# Onsager's bound, improved by the squares of the random-phase approximation: 6 electrons in 6 orbitals of 1,2,4-triazole with its C1–H6 bond stretched to 1.25 Å

1,2,4-triazole (C₂H₃N₃, SMILES c1nc[nH]n1, with its heavy atoms numbered from the left), with its C1–H6 bond stretched from 1.07 to 1.25 Å. Bond lengths in Å: C1–N2 1.35; C1–N5 1.31. We keep 6 electrons in 6 localized RHF/6-31G* orbitals, and freeze the other 30. Filled in the mean field: 1 = σ(C1–N2), 2 = σ(C1–H6), 3 = π(C1–N5). Empty: 4 = σ*(C1–H6), 5 = π*(N2–C1–N5), 6 = σ*(C1–N2). The exchange integrals (pq|pq) listed below are rounded up, to keep the repulsion positive.

H = Σ h_pq E_pq + ½ Σ (pq|rs) (E_pq E_rs − δ_qr E_ps), where E_pq = a†_p↑ a_q↑ + a†_p↓ a_q↓. It is defined by these rounded integrals, in millihartree, with h_pq = h_qp and (pq|rs) = (qp|rs) = (rs|pq). Any others are zero.
h11 = −3202, h22 = −2719, h33 = −2262, h44 = −2009, h55 = −2116, h66 = −2006, h12 = −106, h14 = 5, h16 = −202, h24 = −353, h26 = −30, h35 = 261, h46 = −25
(11|11) = 804, (11|22) = 386, (11|33) = 352, (11|44) = 394, (11|55) = 442, (11|66) = 709, (22|22) = 653, (22|33) = 330, (22|44) = 616, (22|55) = 389, (22|66) = 412, (33|33) = 485, (33|44) = 329, (33|55) = 453, (33|66) = 364, (44|44) = 630, (44|55) = 386, (44|66) = 419, (55|55) = 480, (55|66) = 454, (66|66) = 686
(12|12) = 11, (13|13) = 10, (14|14) = 15, (15|15) = 17, (16|16) = 165, (23|23) = 13, (24|24) = 162, (25|25) = 27, (26|26) = 22, (34|34) = 9, (35|35) = 121, (36|36) = 10, (45|45) = 20, (46|46) = 23, (56|56) = 28
(11|12) = 7, (11|14) = −21, (11|16) = −44, (11|24) = 103, (11|26) = 37, (11|35) = −87, (11|46) = 11, (22|12) = 13, (22|14) = 26, (22|16) = 79, (22|24) = 22, (22|26) = −10, (22|35) = −85, (22|46) = 3, (33|12) = −1, (33|14) = −10, (33|16) = 54, (33|24) = 72, (33|26) = −9, (33|35) = 56, (33|46) = −22, (44|12) = 8, (44|14) = 22, (44|16) = 83, (44|24) = −3, (44|26) = −10, (44|35) = −83, (44|46) = −1, (55|12) = 7, (55|14) = −5, (55|16) = 50, (55|24) = 97, (55|26) = 3, (55|35) = −3, (55|46) = −12, (66|12) = 6, (66|14) = −17, (66|16) = −27, (66|24) = 113, (66|26) = 25, (66|35) = −86, (66|46) = 2
(12|14) = 10, (12|16) = 13, (12|24) = 13, (12|26) = 11, (12|35) = −8, (12|46) = 11, (13|15) = −10, (13|23) = 5, (13|25) = −8, (13|34) = 3, (13|36) = 9, (13|45) = −6, (13|56) = −15, (14|16) = 10, (14|24) = −6, (14|26) = 9, (14|35) = −5, (14|46) = 14, (15|23) = −7, (15|25) = 11, (15|34) = −5, (15|36) = −11, (15|45) = 8, (15|56) = 13, (16|24) = 37, (16|26) = −8, (16|35) = −26, (16|46) = −13, (23|25) = −17, (23|34) = 9, (23|36) = 4, (23|45) = −14, (23|56) = −7, (24|26) = 5, (24|35) = −33, (24|46) = −11, (25|34) = −13, (25|36) = −7, (25|45) = 21, (25|56) = 12, (26|35) = −6, (26|46) = 18, (34|36) = 2, (34|45) = −12, (34|56) = −5, (35|46) = −5, (36|45) = −5, (36|56) = −14, (45|56) = 9

Proved bounds are rounded outwards, the gaps between them come from the printed numbers, and a number after “at most” is rounded up. Means, estimates and other approximate numbers below are rounded one at a time, so a list of them can miss its exact total in the last digit, and one that shows as zero may just be small. The bounds and gains that are used to compare choices come from unrounded coefficients, so a proof with rounded ones can differ from them. Choices that are combined are tuned again together, so their gains do not simply add.

The aim is to bound the lowest energy E of 6 electrons from below, by writing H as nonnegative operators plus a one-electron operator. Write E12 for E_pq with p = 1 and q = 2, n1 = E11, T12 = E12 + E21 and |A|² = A†A.

## The repulsion as a sum of squares

Measure the densities from their mean-field values: δn1 = n1 − 2, δn2 = n2 − 2, δn3 = n3 − 2, δn4 = n4, δn5 = n5 and δn6 = n6. Let X_pq be δn_p for p = q and T_pq for p < q, and W = ½ Σ (pq|rs) X_pq X_rs, summed over p ≤ q and r ≤ s. Then H − W = Σ h_pq E_pq + J − S. Here J is the mean field's Hartree potential less its Hartree energy, and S = ½ Σ (pr|rq) E_pq is the self-interaction:
J = −8156 + 3084 n1 + 2738 n2 + 2334 n3 + 2678 n4 + 2568 n5 + 2970 n6 + 38 T12 − 10 T14 + 178 T16 + 394 T24 + 36 T26 − 232 T35 − 16 T46
S = 511 n1 + 444 n2 + 324 n3 + 429.5 n4 + 346.5 n5 + 467 n6 + 11 T12 + 6 T14 − 12 T16 + 38.5 T24 + 16.5 T26 + 13.5 T46

Completing the square in each X in turn (a Cholesky factorization) writes W as a sum of squares of Hermitian operators, whose weights are all positive: δn1 402, δn2 234, δn3 138, δn4 24, δn5 13, δn6 18, T12 4.5, T13 5.0, T14 1.4, T15 3.5, T16 42, T23 5.0, T24 34, T25 2.2, T26 2.3, T34 1.2, T35 21, T36 0.52, T45 1.0, T46 1.1, T56 1.3. Dropping W, as Onsager did, leaves
H ≥ −8156 − 629 n1 − 425 n2 − 252 n3 + 239.5 n4 + 105.5 n5 + 497 n6 − 79 T12 − 11 T14 − 12 T16 + 2.5 T24 − 10.5 T26 + 29 T35 − 54.5 T46
A one-electron operator is least when the lowest eigenvectors of its matrix are filled with two electrons each. Its eigenvalues, rounded down, are −656.4, −398.1, −254.4, 107.8, 228.6 and 508.2, so E ≥ −8156 − 2·656.4 − 2·398.1 − 2·254.4 = −10773.8. Here and below, weights and slacks are shown rounded, but the weights' signs and the bounds on the eigenvalues were checked in exact arithmetic.

## A trial state

H is small enough to diagonalize numerically, so we use the ground state and its energy to choose a short trial state, allowing up to seven configurations and 26 determinants in all. For an upper bound, mix these configurations, where |2↑↓↑↓0⟩ means a†_1↑ a†_1↓ a†_2↑ a†_3↓ a†_4↑ a†_5↓ acting on the vacuum, and so on:
φ1 = |222000⟩
φ2 = |202200⟩
φ3 = |220020⟩
φ4 = |022002⟩
φ5 = |2↑↓↑↓0⟩ − |2↑↓↓↑0⟩ − |2↓↑↑↓0⟩ + |2↓↑↓↑0⟩
φ6 = |↑↑2↓0↓⟩ − 2|↑↓2↑0↓⟩ + |↑↓2↓0↑⟩ + |↓↑2↑0↓⟩ − 2|↓↑2↓0↑⟩ + |↓↓2↑0↑⟩
φ7 = |↑2↓0↑↓⟩ − |↑2↓0↓↑⟩ − |↓2↑0↑↓⟩ + |↓2↑0↓↑⟩
The determinant |222000⟩ has the energy −2·3202 − 2·2719 − 2·2262 + 804 + 653 + 485 + 4·386 + 4·352 + 4·330 − 2·11 − 2·10 − 2·13 = −10220. By the Slater–Condon rules, the lower triangle of ⟨φi|H + 10220|φj⟩ is
φ1: 0
φ2: 162, 1425
φ3: 121, 0, 841
φ4: 165, 0, 0, 2404
φ5: 92, 10, 10, 0, 3942
φ6: 222, 156, 0, 156, 66, 24390
φ7: 74, 0, −8, −8, 30, 114, 5862
Take ψ = 200 φ1 − 22 φ2 − 27 φ3 − 13 φ4 − 4 φ5 − 2 φ6 − 2 φ7. Then ⟨ψ|H + 10220|ψ⟩ = −2054327 and ⟨ψ|ψ⟩ = 41510, so E ≤ −10220 − 2054327/41510 ≤ −10269.4.

## Where the slack is

Dropping W treats every X as if it could stay at zero. But in |222000⟩ a transition density T_ia, from an orbital i to an emptier orbital a, has ⟨T_ia²⟩ = n_i − n_a, so the loss should be near ½ Σ (n_i − n_a)(ia|ia) = 15 + 17 + 165 + 162 + 27 + 22 + 9 + 121 + 10 = 548. The bounds are in fact about 504.4 apart, of which ⟨W⟩ in ψ is 457.1, and 47.2 is the one-electron operator's mean in ψ above its minimum. Rounding accounts for the remaining 0.1.

## Squares that nearly vanish on the ground state

The de-excitation E_ia gives zero on the mean-field state, so a square built around it wastes little. With a little T_ia added, w E_ia + c T_ia = (w + c) E_ia + c E_ai has the form of an annihilation operator of the random-phase approximation. For any C = Σ c_pq X_pq and w > 0,
|w E_ia + C|²/w = w E_ai E_ia + ½ (T_ia C + C T_ia) + C²/w + ½ [E_ai − E_ia, C].
The two middle terms come out of W. The commutator is a one-electron operator, by [E_pq, E_rs] = δ_qr E_ps − δ_ps E_rq. The first term has to be paid for by the gap between the two orbitals' levels, which are the coefficients of n_i and n_a in the bound on H above. The operator E_ai E_ia is at most 2, and vanishes if a is empty or i is full, so for any split w = u + v with u, v ≥ 0,
2u (2 − n_i) + 2v n_a − w E_ai E_ia ≥ 0.
Subtracting this from H raises level i by 2u and lowers level a by 2v. For an estimate take C = c T_ia alone. It uses up the term ½ K T_ia² of W, where K = (ia|ia), when c + c²/w = K/2, and its commutator c (n_a − n_i) then gains c for each electron that i has more than a. The levels meet when 2w + 2c reaches their gap Δ, which gives c = KΔ/(2K + 2Δ).

| excitation i → a | K | Δ | c | w | estimated gain |
| --- | --- | --- | --- | --- | --- |
| 1 → 4 | 15 | 868.5 | 7.4 | 427 | 15 |
| 1 → 5 | 17 | 734.5 | 8.3 | 359 | 17 |
| 1 → 6 | 165 | 1126 | 72 | 491 | 144 |
| 2 → 4 | 162 | 664.5 | 65 | 267 | 130 |
| 2 → 5 | 27 | 530.5 | 13 | 252 | 26 |
| 2 → 6 | 22 | 922 | 10.7 | 450 | 21 |
| 3 → 4 | 9 | 491.5 | 4.4 | 241 | 9 |
| 3 → 5 | 121 | 357.5 | 45 | 134 | 90 |
| 3 → 6 | 10 | 749 | 5 | 370 | 10 |

Excitations that share an orbital have to share its distance from the Fermi level, so begin with the best set that share none, leaving out any that gains under a tenth as much as the largest. That is 1 → 6, 2 → 4 and 3 → 5, for an estimated gain of 364. Once T_ia² is used up, W can stay positive only if its other terms with T_ia go too. So each further X_pq enters C with about (ia|pq)/(1 + 2c/w), less whatever any other squares already take of that coupling. Since all the levels have to fit around one Fermi level, we take w and its split into u and v from a numerical optimization of every coefficient, and then tune them to suit this rule for C.

For 1 → 6 take u = 180 and v = 180:
720 − 360 n1 + 360 n6 − 360 E61E16 ≥ 0
|360 E16 + C16|²/360 ≥ 0, with C16 = 68.4 T16 − 38 δn1 + 54 δn2 + 38 δn3 + 58 δn4 + 33 δn5 − 26 δn6 + 9 T12 + 7 T14 + 15.4 T24 − 6 T26 − 12.9 T35 − 9 T46
½ [E61 − E16, C16] = −68.4 n1 + 68.4 n6 + 3 T12 + 4.5 T14 − 6 T16 + 4.5 T26 + 3.5 T46

For 2 → 4 take u = 120 and v = 110:
480 − 240 n2 + 220 n4 − 230 E42E24 ≥ 0
|230 E24 + C24|²/230 ≥ 0, with C24 = 62.6 T24 + 65 δn1 + 8 δn2 + 47 δn3 − 9 δn4 + 61 δn5 + 71 δn6 + 8 T12 − 4 T14 + 9.9 T16 + 3 T26 − 13.3 T35 − 7 T46
½ [E42 − E24, C24] = −62.6 n2 + 62.6 n4 + 2 T12 + 4 T14 + 8.5 T24 + 3.5 T26 + 1.5 T46

For 3 → 5 take u = 57 and v = 54:
228 − 114 n3 + 108 n5 − 111 E53E35 ≥ 0
|111 E35 + C35|²/111 ≥ 0, with C35 = 42.4 T35 − 46 δn1 − 45 δn2 + 36 δn3 − 45 δn4 + 4 δn5 − 45 δn6 − 4 T12 − 3 T14 − 4 T16 − 6.4 T24 − 3 T26 − 4 T46
½ [E53 − E35, C35] = −42.4 n3 + 42.4 n5 + 16 T35

Subtract all these nonnegative operators from H. An exact Cholesky factorization confirms that what remains of W is still a sum of squares. Its terms in the T_ia² are roughly
7.2 T14² + 8.5 T15² + 0.53 T16² + 0.33 T24² + 14 T25² + 11 T26² + 4.5 T34² + 0.67 T35² + 5.0 T36²
Dropping it leaves
H ≥ −9584 − 200.6 n1 − 122.4 n2 − 95.6 n3 − 43.1 n4 − 44.9 n5 + 68.6 n6 − 84 T12 − 19.5 T14 − 6 T16 − 6 T24 − 18.5 T26 + 13 T35 − 59.5 T46
Its eigenvalues, rounded down, are −257.4, −98.8, −70, −65.8, −41.8 and 95.5, so E ≥ −9584 − 2·257.4 − 2·98.8 − 2·70 = −10436.4.

The lower bound is at most 167.0 below the upper bound. Evaluating each nonnegative part in ψ shows where that slack lies.

| part | slack |
| --- | --- |
| the bound on E61E16 | 3.3 |
| the square for 1 → 6 | 10.3 |
| the bound on E42E24 | 6.0 |
| the square for 2 → 4 | 9.1 |
| the bound on E53E35 | 4.2 |
| the square for 3 → 5 | 9.9 |
| what remains of W | 102.4 |
| the one-electron part | 21.7 |
| rounding of the total and of the rows above | 0.1 |

## What to add next

- A square for another excitation takes its exchange integral out of W, but competes for the same gaps.
- The bound on E_ai E_ia is loose when both electrons have moved from i to a. Squares of pair operators can put that slack to use. A plain square leaves a loss of K − 2c = K²/(K + Δ), which is roughly twice the pair's true correlation energy, so they should win back about half of that.
- Any sum q of the δn is an integer, so q(q + 1) ≥ 0 and q(q − 1) ≥ 0. Subtracting a multiple of the first spends some of W to lower those orbitals' levels, and of the second to raise them, which can leave more room for u and v.
- A leftover term in T_ia lets the one-electron part mix i and a without paying any repulsion. Centring the squares on another density adds that density's potential, which can cancel the term.

With every coefficient optimized numerically, the inequalities used so far would give about −10432.4. The table has a selection of candidates. Of the other excitations, we try only the five with the largest estimated gains. The last column is how much each candidate would add to that, optimized in the same way (computed, not proved).

| candidate | evidence | gain |
| --- | --- | --- |
| a square for 1 → 4 | what remains of W's T14² term is 14 in ψ, and level 4 is now 158 above level 1 | 11.6 |
| a square for 1 → 5 | what remains of W's T15² term is 17 in ψ, and level 5 is now 156 above level 1 | 9.7 |
| a square for 2 → 5 | what remains of W's T25² term is 26 in ψ, and level 5 is now 78 above level 2 | 13.1 |
| a square for 2 → 6 | what remains of W's T26² term is 21 in ψ, and level 6 is now 191 above level 2 | 17.0 |
| a square for 3 → 6 | what remains of W's T36² term is 10 in ψ, and level 6 is now 164 above level 3 | 10.8 |
| pair squares for 1 → 6 | ½ K²/(K + Δ) ≈ 10.5 | 10.5 |
| pair squares for 2 → 4 | ½ K²/(K + Δ) ≈ 15.9 | 11.8 |
| pair squares for 3 → 5 | ½ K²/(K + Δ) ≈ 15.3 | 13.9 |
| a downward shift of levels 3 and 5 | now at −96 and −45 | 0.0 |
| an upward shift of levels 3 and 5 | now at −96 and −45 | 0.0 |
| new centres | T35 has the coefficient 13, and level 5 is now 51 above level 3 | 13.0 |

Go through the best candidates in order of gain, keeping each that still adds enough to those already kept, up to three now and two more in a second and last round. What counts as enough is set afresh in each round, from its best gain and the distance to the upper bound. Take a square for 2 → 6, pair squares for 3 → 5 and a square for 2 → 5, for a bound of about −10391.9.

After that the others would add: a square for 1 → 4, 16.8; a square for 1 → 5, 9.5; a square for 3 → 6, 9.7; pair squares for 1 → 6, 11.4; pair squares for 2 → 4, 13.9; a downward shift of levels 3 and 5, 0.0; an upward shift of levels 3 and 5, 0.0; new centres, 15.2.

Take a square for 1 → 4 and new centres as well, for a bound of about −10365.0.

## The improved proof

Start again from Onsager's form of H, with new weights and with operators D in place of the C. The weights are found as before, and the D follow the same rule as the C. With that rule and the rounding, the proof can fall short of the optimized bound.

With the pair operator P_p = a_p↓ a_p↑, the bound on E_ai E_ia still holds after subtracting 2u |P_i†|² + 2v |P_a|². Put in their place 2u |P_i† + t P_a†|² + 2v |P_a + t P_i|², which nearly vanish if −t is near the amplitude for moving the pair from i to a. Since 2 (P_a†P_i + P_i†P_a) = T_ia² − 2 E_ai E_ia + n_a − n_i, 2|P_i|² ≤ n_i and 2|P_a†|² ≤ 2 − n_a, that gives
2u (2 − n_i) + 2v n_a + ½ s (T_ia² + n_a − n_i) + u t² (2 − n_a) + v t² n_i − w E_ai E_ia ≥ 0,
where s = 2 (u + v) t and w = u + v + s. We round u t² and v t² up.

For 1 → 6 take u = 151 and v = 173:
604 − 302 n1 + 346 n6 − 324 E61E16 ≥ 0
|324 E16 + D16|²/324 ≥ 0, with D16 = 67.6 T16 − 37 δn1 + 51.6 δn2 + 37.5 δn3 + 55.6 δn4 + 31.8 δn5 − 25.6 δn6 + 8.5 T12 + 6.6 T14 + 15.3 T24 − 5.4 T26 − 11.9 T35 − 8.9 T46
½ [E61 − E16, D16] = −67.6 n1 + 67.6 n6 + 2.7 T12 + 4.45 T14 − 5.7 T16 + 4.25 T26 + 3.3 T46

For 2 → 4 take u = 77 and v = 112:
308 − 154 n2 + 224 n4 − 189 E42E24 ≥ 0
|189 E24 + D24|²/189 ≥ 0, with D24 = 60.3 T24 + 59.9 δn1 + 6.9 δn2 + 45 δn3 − 8.7 δn4 + 57.6 δn5 + 65.7 δn6 + 7.2 T12 − 3.8 T14 + 8.9 T16 + 2.7 T26 − 11.3 T35 − 6.5 T46
½ [E42 − E24, D24] = −60.3 n2 + 60.3 n4 + 1.9 T12 + 3.6 T14 + 7.8 T24 + 3.25 T26 + 1.35 T46

For 3 → 5 take u = 64, v = 53 and s = 40, so that t ≈ 0.17:
259.8 − 146.4 n3 + 124.1 n5 + 20 T35² − 157 E53E35 ≥ 0
|157 E35 + D35|²/157 ≥ 0, with D35 = 32.5 T35 − 58 δn1 − 56.7 δn2 + 45.1 δn3 − 56.4 δn4 + 4.4 δn5 − 56.4 δn6 − 4.2 T12 − 2.9 T14 − 5.7 T16 − 9.4 T24 − 3.3 T26 − 4 T46
½ [E53 − E35, D35] = −32.5 n3 + 32.5 n5 + 20.35 T35

For 2 → 6 take u = 0 and v = 42:
84 n6 − 42 E62E26 ≥ 0
|42 E26 + D26|²/42 ≥ 0, with D26 = 8.7 T26 + 24.5 δn1 − 9.9 δn2 − 4.3 δn3 − 9 δn4 + 2.2 δn5 + 15.7 δn6 + 6.9 T12 + 3.8 T14 − 0.7 T16 + 0.6 T24 − 0.9 T35 + 11.4 T46
½ [E62 − E26, D26] = −8.7 n2 + 8.7 n6 + 0.35 T12 + 3.45 T16 − 5.7 T24 − 12.8 T26 + 0.3 T46

For 2 → 5 take u = 22 and v = 9:
88 − 44 n2 + 18 n5 − 31 E52E25 ≥ 0
|31 E25 + D25|²/31 ≥ 0, with D25 = 10.1 T25 − 4.8 T13 + 6.6 T15 − 10.3 T23 − 7.9 T34 − 4.2 T36 + 12.7 T45 + 7.2 T56
½ [E52 − E25, D25] = −10.1 n2 + 10.1 n5 − 3.3 T12 − 6.35 T24 − 3.6 T26 − 5.15 T35

For 1 → 4 take u = 30 and v = 0:
120 − 60 n1 − 30 E41E14 ≥ 0
|30 E14 + D14|²/30 ≥ 0, with D14 = 5.7 T14 − 17.1 δn1 + 17.3 δn2 − 5.3 δn3 + 13.7 δn4 − 3.1 δn5 − 13.2 δn6 + 6.2 T12 + 0.6 T16 − 0.6 T24 + 2.7 T26 − 0.5 T35 + 8.6 T46
½ [E41 − E14, D14] = −5.7 n1 + 5.7 n4 + 0.3 T12 − 15.4 T14 − 4.3 T16 + 3.1 T24 + 0.3 T46

To recentre, replace each X by X − x in the D and in what remains of W, and each E_ia in its square by E_ia − x_ia/2. These squares stay nonnegative, and the commutators don't change. The x are tuned numerically along with the weights, and x_ia tends to have the opposite sign to the leftover coefficient of T_ia:
−0.04 for δn1, −0.06 for δn2, −0.06 for δn3, 0.06 for δn4, 0.06 for δn5, 0.04 for δn6, 0.08 for T12, 0.02 for T14, 0.02 for T16, −0.02 for T24, −0.04 for T26, −0.06 for T35, 0.08 for T46
The old squares minus the new ones is linear in the X, and joins the one-electron part. It is Σ (pq|rs) x_pq (X_rs − ½ x_rs) + ½ Σ (w − 2s) x_ia (T_ia − ½ x_ia). That comes to
−16.6666 + 3.9 n1 + 10.8 n2 − 6.9 n3 + 13.36 n4 + 0.54 n5 + 6.56 n6 + 2.14 T12 + 3 T14 + 8.56 T16 − 2.17 T24 + 1.12 T26 − 13.71 T35 + 2.54 T46

Subtract all these nonnegative operators from H. An exact Cholesky factorization confirms that what remains of W is still a sum of squares. Its terms in the T_ia² are roughly
0.11 T14² + 7.1 T15² + 0.15 T16² + 0.16 T24² + 0.11 T25² + 0.057 T26² + 2.5 T34² + 0.13 T35² + 4.4 T36²
Dropping it leaves
H ≥ −9552.4666 − 189.8 n1 − 137.1 n2 − 80 n3 − 37.14 n4 − 78.66 n5 − 2.74 n6 − 78.81 T12 − 0.65 T14 + 3.11 T16 + 1.48 T24 − 0.48 T26 + 0.09 T35 − 57.21 T46
Its eigenvalues, rounded down, are −246.6, −80.5, −80.1, −79.7, −78.7 and 39.8, so E ≥ −9552.4666 − 2·246.6 − 2·80.5 − 2·80.1 = −10366.8666.

The lower bound is at most 97.5 below the upper bound. Evaluating each nonnegative part in ψ shows where that slack lies.

| part | slack |
| --- | --- |
| the bound on E61E16 | 3.0 |
| the square for 1 → 6 | 12.1 |
| the bound on E42E24 | 5.0 |
| the square for 2 → 4 | 12.4 |
| the bound on E53E35 | 0.9 |
| the square for 3 → 5 | 2.6 |
| the bound on E62E26 | 0.8 |
| the square for 2 → 6 | 4.5 |
| the bound on E52E25 | 1.8 |
| the square for 2 → 5 | 13.4 |
| the bound on E41E14 | 0.6 |
| the square for 1 → 4 | 2.8 |
| what remains of W | 32.3 |
| the one-electron part | 5.1 |
| rounding of the total and of the rows above | 0.2 |

## Result

So, rounding outwards, −10366.9 ≤ E ≤ −10269.4 is proved for this Hamiltonian. The window is 97.5 millihartree wide, against the 49.4 by which the upper bound lies below the mean-field determinant. Diagonalizing in floating point gives E ≈ −10273.1, which isn't part of the proof.